The spin of four strongly repelling electrons on a 3×3 torus

The nine sites have one orbital each, and the 18 bonds are 1–2–3, 4–5–6, 7–8–9, 1–3, 1–4, 1–7, 2–5, 2–8, 3–6, 3–9, 4–6, 4–7, 5–8, 6–9 and 7–9. The Hamiltonian is H = −t Σ hᵢⱼ + U Σ nᵢ↑nᵢ↓, where hᵢⱼ = Σσ (c†ᵢσ cⱼσ + h.c.) hops along a bond. Here t = 1, so energies are in units of t.

This finite Hubbard model holds four electrons, and E(S) is its lowest energy with total spin S. Which spin does the ground state have at large U, and from which U on can that be proved?

Each U that suffices for the proof is rounded up, as are bounds marked ≤. Ratios come from the printed numbers.

The one-electron levels are −4, −1 (four times) and 2 (four times). The fully polarized state fills the lowest four, for an energy of −7.0000 at any U. Let T be the hopping, P project on states with no doubly occupied site, and Q = 1 − P. At U = ∞ only PTP is left.

S | multiplets in P | in Q | lowest of T | lowest of PTP
0 | 252 | 288 | −10.0000 | −7.5146
1 | 378 | 252 | −10.0000 | −7.8541
2 | 126 | 0 | −7.0000 | −7.0000

The triplet wins at U = ∞, and since that state feels no repulsion, its energy E* ≈ −7.8541 is an upper bound at every U. For another spin, let γ be the height of PTP above E*, and κ the depth of T below E*, so that Q(H − E*)Q ≥ U − κ. With B = QTP, the Schur complement shows that this spin lies above E* once U > κ + ‖B(PTP − E*)⁻¹B†‖, and more crudely once U > κ + ‖B‖²/γ. For S = 0 the crude value is about 2.1459 + 27.48/0.3395. Keeping all of QHQ gives the exact U at which the spin passes E*. Each value is rounded up and verified (0.2 s in all), and covers every larger U. S = 2 has no states in Q, and stays above E*.

S | κ | γ | ‖B‖² | U that suffices: crude | with the resolvent | with all of QHQ
0 | 2.1459 | 0.3395 | 27.48 | 83.1 | 46.7 | 39.4

So the ground state is a triplet for every U ≥ 39.4. The crude test asks for 2.1 times that, and the resolvent for 1.19 times. The triplet's own energy is lower at finite U, and an upper bound found at one U holds for all smaller U. Using it in place of E* extends the proof a step at a time.

from U | E(1) ≤ | first other spin to reach it | proved down to U
39.4 | −8.0749 | 0 | 22
22 | −8.2297 | 0 | 16.1
16.1 | −8.3453 | 0 | 13.1
13.1 | −8.4354 | 0 | 11.3
11.3 | −8.5066 | 0 | 10.1
10.1 | −8.5640 | 0 | 9.18
9.18 | −8.6150 | 0 | 8.48
8.48 | −8.6587 | 0 | 7.93

Together these prove S = 1 for all U ≥ 7.93, where we stop. Uncertified values of E(S) − E*, for the spins that depend on U, are:

U | S = 0 | S = 1
1 | −1.847 | −1.845
2 | −1.606 | −1.602
5 | −1.105 | −1.114
10 | −0.655 | −0.715
20 | −0.264 | −0.408
50 | 0.066 | −0.176
100 | 0.197 | −0.090

Other electron numbers N < 9 go the same way, where no spin has over 2600 multiplets.

N | E* | other S | κ | γ | ‖B‖² | U with the resolvent | with all of QHQ
2 | −7.1231 (S = 0) | 1 | −2.1231 | 2.1231 | 0.00 | 0 | 0
3 | −7.4774 (S = 1/2) | 3/2 | −1.4774 | 1.4774 | 0.00 | 0 | 0
5 | −8.0000 (S = 5/2) | 1/2 | 3.0000 | 0.4930 | 27.69 | 30.3 | 23.7
5 | the same | 3/2 | 3.0000 | 0.0862 | 19.51 | 139 | 134